From DQ towards DQG, one inequality at a time: triplet SiF⁻ at 2.9 Å, (10e, 7o)

The bond is stretched from 1.73 to 2.9 Å. H is the Coulomb Hamiltonian of 10 electrons in the 7 natural orbitals of a ³A₂ CASSCF/def2-SVP solution, with 7 inner orbitals (5 a₁, 1 b₁, 1 b₂) kept full. This finite model is defined by its integrals in double precision, and its lower bounds say nothing about the continuum.

Orbitals (C2v labels; main atomic weights):
1 (b₁), 2 (b₂): F 2pπ
3 (a₁): Si 3sσ
4 (a₁): σ on F; F 2p 86%, Si 3p 11%
5 (b₁), 6 (b₂): Si 3pπ
7 (a₁): σ*; Si 3p 62%, F 2p 10%, non-valence 27%

The determinant Φ with occupations |2222110⟩ and unpaired spins up lies at −388.0772 hartree. E is H's lowest triplet eigenvalue, in millihartree (mEh) from there, and −E will be called the correlation energy. Starting from the DQ lower bound, how much does each short violated inequality of type G buy?

Energy bounds are rounded outwards (lower ones down, upper ones up). The gaps and percentages that follow come from the printed numbers.

⟨H⟩ is linear in the one- and two-electron density matrices (the moments), so its minimum under conditions that every state obeys is a lower bound, here certified in interval arithmetic. The minimizing moments are called the optimum. With annihilators a, occupations n = a†a and their total N, ⟨B†B⟩ ≥ 0 for any linear combination B of monomials aa (D), a†a† (Q) or a†a (G). With S_z = S = 1, the sum rules are ⟨X(N↑ − 6)⟩ = ⟨X(N↓ − 4)⟩ = ⟨XS₊⟩ = 0 for X = 1 or a†a.

Full CI (56 ³A₂ functions) gives a state Ψ with the leading weights |2222110⟩ 0.9779, |2220112⟩ 0.0196, |2221111⟩ 0.0007, |1221211⟩ 0.0005, |2121121⟩ 0.0005, |2202112⟩ 0.0004 and occupations 1.999, 1.999, 1.999, 1.959, 1.001, 1.001, 0.042. Ψ proves E ≤ −27.238 and is numerically exact, so a lower bound's gap to that is its own slack. DQ gives E ≥ −56.8, a gap of 109% of the correlation energy, and DQG gives E ≥ −27.492 (0.93%, in 0.6 s). Each step below finds a few monomials that expose a violation in the last optimum, imposes the condition on all their combinations (a small block of its matrix), and minimizes again. Progress is given as a share of the way from DQ to DQG. Moments are uncertified, and those of the DQ optimum include the occupations 1.837, 1.837, 1.968, 1.902, 1.165, 1.165, 0.126.

Step 1. The optimum violates G on orbitals 4 [σ on F], 5 [Si 3pπ] and 7 [σ*]. Take B₁ = a†₇↑a₄↑, B₂ = n₅↓ and B₃ = a†₄↓a₇↓.
rounded mean of | Ψ | DQ
B₁†B₁ = n₄↑(1−n₇↑) = n₄↑ − n₄↑n₇↑ | 0.979 | 0.935
B₂†B₂ = n₅↓ | 0.001 | 0.166
B₃†B₃ = (1−n₄↓)n₇↓ = n₇↓ − n₄↓n₇↓ | 0.020 | 0.046
B₁†B₂ = n₅↓a†₄↑a₇↑ | 0.000 | 0.066
B₁†B₃ = a†₄↑a₇↑a†₄↓a₇↓ = a†₄↑a†₄↓a₇↓a₇↑ | −0.138 | −0.201
B₂†B₃ = n₅↓a†₄↓a₇↓ | 0.000 | 0.066
For B = B₁ − B₂ + 3B₃, the last column gives ⟨B†B⟩ = 0.935 + 0.166 + 9×0.046 − 2×0.066 − 6×0.201 − 6×0.066 = −0.219, against 0.332 in Ψ. Then E ≥ −55.1, up by 1.7, and 5.8% of the way.

Step 2. The optimum violates G on orbitals 2 [F 2pπ], 4 [σ on F], 6 [Si 3pπ] and 7 [σ*]. Take B₁ = a†₆↓a₂↓, B₂ = a†₄↓a₇↓ and B₃ = a†₄↑a₇↑.
rounded mean of | Ψ | after step 1
B₁†B₁ = n₂↓(1−n₆↓) = n₂↓ − n₂↓n₆↓ | 0.999 | 0.818
B₂†B₂ = (1−n₄↓)n₇↓ = n₇↓ − n₄↓n₇↓ | 0.020 | 0.049
B₃†B₃ = (1−n₄↑)n₇↑ = n₇↑ − n₄↑n₇↑ | 0.021 | 0.043
B₁†B₂ = a†₂↓a₆↓a†₄↓a₇↓ = a†₂↓a†₄↓a₇↓a₆↓ | 0.015 | 0.200
B₁†B₃ = a†₂↓a₆↓a†₄↑a₇↑ = a†₂↓a†₄↑a₇↑a₆↓ | 0.018 | 0.189
B₂†B₃ = a†₇↓a₄↓a†₄↑a₇↑ = −a†₄↑a†₇↓a₇↑a₄↓ | 0.000 | −0.001
For B = B₁ − 2B₂ − 2B₃, the last column gives ⟨B†B⟩ = 0.818 + 4×0.049 + 4×0.043 − 4×0.200 − 4×0.189 − 8×0.001 = −0.378, against 1.031 in Ψ. Then E ≥ −53.2, up by 1.9, and 12% of the way.

Step 3. The optimum violates G on orbitals 4 [σ on F], 6 [Si 3pπ] and 7 [σ*]. Take B₁ = a†₇↓a₄↓, B₂ = n₆↓ and B₃ = a†₄↑a₇↑.
rounded mean of | Ψ | after step 2
B₁†B₁ = n₄↓(1−n₇↓) = n₄↓ − n₄↓n₇↓ | 0.979 | 0.932
B₂†B₂ = n₆↓ | 0.001 | 0.156
B₃†B₃ = (1−n₄↑)n₇↑ = n₇↑ − n₄↑n₇↑ | 0.021 | 0.041
B₁†B₂ = n₆↓a†₄↓a₇↓ | 0.000 | 0.062
B₁†B₃ = a†₄↓a₇↓a†₄↑a₇↑ = a†₄↑a†₄↓a₇↓a₇↑ | −0.138 | −0.193
B₂†B₃ = n₆↓a†₄↑a₇↑ | 0.000 | 0.070
For B = B₁ − B₂ + 3B₃, the last column gives ⟨B†B⟩ = 0.932 + 0.156 + 9×0.041 − 2×0.062 − 6×0.193 − 6×0.070 = −0.245, against 0.341 in Ψ. Then E ≥ −52.3, up by 0.9, and 15% of the way.

Step 4. The optimum violates G on orbitals 4 [σ on F], 5 [Si 3pπ] and 7 [σ*]. Take B₁ = a†₇↑a₅↓ and B₂ = a†₄↑a₅↓.
rounded mean of | Ψ | after step 3
B₁†B₁ = n₅↓(1−n₇↑) = n₅↓ − n₅↓n₇↑ | 0.000 | 0.109
B₂†B₂ = (1−n₄↑)n₅↓ = n₅↓ − n₄↑n₅↓ | 0.000 | 0.033
B₁†B₂ = −n₅↓a†₄↑a₇↑ | 0.000 | −0.080
In the last column the cross term's size exceeds the Cauchy–Schwarz limit √(0.109×0.033) = 0.060. For B = B₁ + 2B₂, ⟨B†B⟩ = 0.109 + 4×0.033 − 4×0.080 = −0.079, against 0.000 in Ψ. Then E ≥ −51.8, up by 0.5, and 17% of the way.

Step 5. The optimum violates G on orbitals 1 [F 2pπ], 3 [Si 3sσ], 4 [σ on F], 5 [Si 3pπ] and 7 [σ*]. Take B₁ = a†₅↓a₁↓, B₂ = a†₄↑a₇↑ and B₃ = a†₃↓a₇↓.
rounded mean of | Ψ | after step 4
B₁†B₁ = n₁↓(1−n₅↓) = n₁↓ − n₁↓n₅↓ | 0.999 | 0.823
B₂†B₂ = (1−n₄↑)n₇↑ = n₇↑ − n₄↑n₇↑ | 0.021 | 0.044
B₃†B₃ = (1−n₃↓)n₇↓ = n₇↓ − n₃↓n₇↓ | 0.000 | 0.024
B₁†B₂ = a†₁↓a₅↓a†₄↑a₇↑ = a†₁↓a†₄↑a₇↑a₅↓ | 0.018 | 0.184
B₁†B₃ = a†₁↓a₅↓a†₃↓a₇↓ = a†₁↓a†₃↓a₇↓a₅↓ | 0.004 | 0.143
B₂†B₃ = a†₇↑a₄↑a†₃↓a₇↓ = −a†₃↓a†₇↑a₇↓a₄↑ | 0.000 | −0.002
For B = B₁ − 2B₂ − 2B₃, the last column gives ⟨B†B⟩ = 0.823 + 4×0.044 + 4×0.024 − 4×0.184 − 4×0.143 − 8×0.002 = −0.229, against 0.995 in Ψ. Then E ≥ −50.8, up by 1.0, and 20% of the way.

Step 6. The optimum violates G on orbitals 6 [Si 3pπ] and 7 [σ*]. For B = a†₆↓a₇↓, B†B = (1−n₆↓)n₇↓ = n₇↓ − n₆↓n₇↓ has the mean 0.021 in Ψ, but −0.015 in that optimum. Then E ≥ −50.7, up by 0.1, and 21% of the way.

Step 7. The optimum violates G on orbitals 5 [Si 3pπ] and 7 [σ*]. For B = a†₅↓a₇↓, B†B = (1−n₅↓)n₇↓ = n₇↓ − n₅↓n₇↓ has the mean 0.021 in Ψ, but −0.013 in that optimum. Then E ≥ −50.3, up by 0.4, and 22% of the way.

Step 8. The optimum violates G on orbitals 4 [σ on F], 6 [Si 3pπ] and 7 [σ*]. Take B₁ = a†₇↓a₆↓ and B₂ = a†₄↓a₆↓.
rounded mean of | Ψ | after step 7
B₁†B₁ = n₆↓(1−n₇↓) = n₆↓ − n₆↓n₇↓ | 0.001 | 0.063
B₂†B₂ = (1−n₄↓)n₆↓ = n₆↓ − n₄↓n₆↓ | 0.000 | 0.019
B₁†B₂ = −n₆↓a†₄↓a₇↓ | 0.000 | −0.050
In the last column the cross term's size exceeds the Cauchy–Schwarz limit √(0.063×0.019) = 0.035. For B = B₁ + B₂, ⟨B†B⟩ = 0.063 + 0.019 − 2×0.050 = −0.018, against 0.001 in Ψ. Then E ≥ −50.2, up by 0.1, and 23% of the way.

Step 9. The optimum violates G on orbitals 4 [σ on F], 5 [Si 3pπ] and 7 [σ*]. Take B₁ = a†₇↓a₄↓, B₂ = n₅↓ and B₃ = a†₄↑a₇↑.
rounded mean of | Ψ | after step 8
B₁†B₁ = n₄↓(1−n₇↓) = n₄↓ − n₄↓n₇↓ | 0.979 | 0.939
B₂†B₂ = n₅↓ | 0.001 | 0.166
B₃†B₃ = (1−n₄↑)n₇↑ = n₇↑ − n₄↑n₇↑ | 0.021 | 0.044
B₁†B₂ = n₅↓a†₄↓a₇↓ | 0.000 | 0.032
B₁†B₃ = a†₄↓a₇↓a†₄↑a₇↑ = a†₄↑a†₄↓a₇↓a₇↑ | −0.138 | −0.184
B₂†B₃ = n₅↓a†₄↑a₇↑ | 0.000 | 0.062
For B = B₁ − B₂ + 4B₃, the last column gives ⟨B†B⟩ = 0.939 + 0.166 + 16×0.044 − 2×0.032 − 8×0.184 − 8×0.062 = −0.223, against 0.212 in Ψ. Then E ≥ −48.4, up by 1.8, and 29% of the way.

Step 10. The optimum violates G on orbitals 4 [σ on F], 6 [Si 3pπ] and 7 [σ*]. Take B₁ = a†₆↑a₄↓ and B₂ = a†₆↑a₇↓.
rounded mean of | Ψ | after step 9
B₁†B₁ = n₄↓(1−n₆↑) = n₄↓ − n₄↓n₆↑ | 0.000 | 0.006
B₂†B₂ = (1−n₆↑)n₇↓ = n₇↓ − n₆↑n₇↓ | 0.000 | −0.003
B₁†B₂ = (1 − n₆↑)a†₄↓a₇↓ | 0.000 | −0.015
The last column's −0.003 for B₂ is already impossible, and the cross term makes it worse. For B = B₁ + B₂, ⟨B†B⟩ = 0.006 − 0.003 − 2×0.015 = −0.027, against 0.000 in Ψ. Then E ≥ −48.4, with no visible gain.

Some later steps, taken in the same way:
step | type | the block's lowest eigenvalue | E ≥ | of the way | gap over −E
15 | G | −0.011 | −47.8 | 31% | 75%
20 | G | −0.011 | −46.5 | 35% | 71%
30 | G | −0.0025 | −45.8 | 38% | 68%
40 | G | −0.00080 | −44.9 | 41% | 65%

At step 10, withdrawing the block of step 1, 2, 3, 4, 5, 6, 7, 8, 9 or 10 would cost 0.1, 0.8, 3.7, under 0.1, 1.2, 0.6, 0.6, under 0.1, 1.7 or under 0.1 mEh. After step 40, the whole matrix still has an eigenvalue of −0.22 in G.